Stretching zero-point energy of 4-fluorocyclopentene

Consider the 7 bonds to hydrogen of 4-fluorocyclopentene (SMILES FC1CC=CC1), leaving out all other motion: 1 is C–H (1.102 Å, a = 1.97 Å⁻¹); 2 and 3 are C–H (1.103 Å, a = 1.95 Å⁻¹); 4 and 5 are C–H (1.106 Å, a = 1.96 Å⁻¹); 6 and 7 are C–H (1.093 Å, a = 1.91 Å⁻¹). With Δrᵢ a bond's extension and aᵢ its Morse parameter, let xᵢ = aᵢΔrᵢ ∈ ℝ, pᵢ = −i∂/∂xᵢ and yᵢ = 1 − exp(−xᵢ). Wilson's kinetic matrix and B3LYP/def2-SVP force constants, rounded and without couplings under 0.4%, give symmetric matrices g and f. In cm⁻¹, H = p·gp + y·fy, with

p·gp = 70.4p₁² + 68.9(p₂² + p₃²) + 69.7(p₄² + p₅²) + 66.1(p₆² + p₇²) − 3.1(p₂p₄ + p₃p₅),
y·fy = 33700y₁² + 34600(y₂² + y₃²) + 33300(y₄² + y₅²) + 38700(y₆² + y₇²) + 580(y₂y₄ + y₃y₅).

Bound its lowest eigenvalue E. All claims are about this model, not about experiment.

Bounds, including any figure marked "at least", are rounded outwards (lower ones down, upper ones up); within lower bounds, ε and d·η/2 are rounded up, and the bonds' energies down. The percentages below come from the printed numbers.

Uncoupled, each bond would be a Morse oscillator with energy √(gᵢᵢfᵢᵢ) − gᵢᵢ/4, in all 1522.6857 + 2·1526.7763 + 2·1506.0611 + 2·1582.8718 = 10754.1041. Since |2gᵢⱼpᵢpⱼ| ≤ ε(gᵢᵢpᵢ² + gⱼⱼpⱼ²) for ε = |gᵢⱼ|/√(gᵢᵢgⱼⱼ), and likewise for f, paying for the cross terms leaves the shares (1, 0.977, 0.977, 0.977, 0.977, 1, 1) of the gᵢᵢ and (1, 0.991, 0.991, 0.991, 0.991, 1, 1) of the fᵢᵢ. So E ≥ 1522.68 + 2·1502.43 + 2·1482.04 + 2·1582.87 = 10657.36, and with one quantum in bond 4 the next level is at least 13519.31.

Completing a square with any vector field F(x) gives p·gp ≥ div F − F·g⁻¹F. Take F = N(y − η) for a matrix N with diagonal d, so that div F = Σdᵢ(1 − yᵢ), and put η = f⁻¹d/2. What remains is a quadratic form, and

E ≥ tr N − d·η/2 whenever f − Nᵀg⁻¹N ⪰ 0.

For N = diag(1540.2, 1533.2, 1533.2, 1512.7, 1512.7, 1599.3, 1599.3) that matrix has the pivots 3.75, 465, 465, 0.776, 0.776, 4.68, 4.68, and E ≥ 10830.6 − 118.40. The choice N = √(gf) makes the matrix vanish. Its trace is half the sum of the harmonic frequencies 3037.6, 3037.6, 3080.6, 3096.6, 3096.6, 3198.8, 3198.8, which before their rounding is at least 10873.3213. It has d = (1540.29, 1543.82, 1543.82, 1523.30, 1523.30, 1599.40, 1599.40) and η = (0.0229, 0.0221, 0.0221, 0.0227, 0.0227, 0.0207, 0.0207), whose unrounded values give d·η/2 ≤ 119.3466.

From above, take the product of exp(−bᵢ(1 − mᵢ)xᵢ + bᵢyᵢ), with b = (21.88, 22.41, 22.41, 21.86, 21.86, 24.2, 24.2) and means ⟨y⟩ = m = (0.0229, 0.0221, 0.0221, 0.0227, 0.0227, 0.0207, 0.0207). Its energy is 5318.028 (kinetic) + 5317.128 (variances) + 119.536 (m·fm). Ritz's method multiplies it by polynomials in y. Each distance below is to the best opposite bound, 10753.980316 or 10753.980317, relative to the anharmonic correction 119.3466.

method | bound | distance | time
N diagonal | ≥ 10712.20 | 35% | 30 ms
N on bonds that meet (11 entries) | ≥ 10753.9747 | 0.0047% | 30 ms
N full (49 entries) | ≥ 10753.9747 | 0.0047% | 6 ms
degree 0 (1 function) | ≤ 10754.70 | 0.60% | 40 ms
degree 2 (36 functions) | ≤ 10753.992 | 0.0098% | 40 ms
degree 4 (330 functions) | ≤ 10753.980328 | 1.0×10⁻⁵% | 50 ms
degree 6 (1716 functions) | ≤ 10753.980317 | 8.4×10⁻⁷% | 90 ms

Temple's inequality, with the variance 0.0008855 at degree 6 and the next level's bound 13519.31, gives E ≥ 10753.980316. That beats the full N. So 10753.980316 ≤ E ≤ 10753.980317 for 4-fluorocyclopentene, and the uncoupled value is too high by at least 0.12.

Forcing some entries of N to zero, and maximizing its trace again, shows what the 5 kinds of pair with the largest |NᵢⱼNⱼᵢ| are worth; the loss is the fall in the lower bound. Couplings are relative to the geometric mean of the diagonal, and the correlation of the y's is the Ritz state's.

pairs | bonds | in g | in f | correlation | loss
(2,4) (3,5) | C–H, C–H | −0.022 | 0.009 | −0.015 | 41
(4,5) | C–H, C–H | 0 | 0 | 0.000 | <0.3
(2,3) | C–H, C–H | 0 | 0 | 0.000 | <0.3
(2,5) (3,4) | C–H, C–H | 0 | 0 | 0.000 | <0.3
(1,2) (1,3) | C–H, C–H | 0 | 0 | 0.000 | <0.3

For other masses, recalculate the full N, and the Ritz value at degree 6 with b and m adapted to the new g. A deuteron on bond 1 makes g₁₁ = 37.97 and 10352.985 ≤ E ≤ 10352.992. A deuteron on bond 2 makes g₂₂ = 37.12 and 10351.005 ≤ E ≤ 10351.012. A deuteron on bond 4 makes g₄₄ = 37.6 and 10357.273 ≤ E ≤ 10357.280. A deuteron on bond 6 makes g₆₆ = 35.61 and 10336.128 ≤ E ≤ 10336.135. In this model deuterium therefore prefers bond 6 (C–H), by at least 14 cm⁻¹.

Gaps and ratios use the printed bounds unless stated. Intermediate decimals and uncertified values are each rounded from full precision. The final lower bound is from Temple's inequality.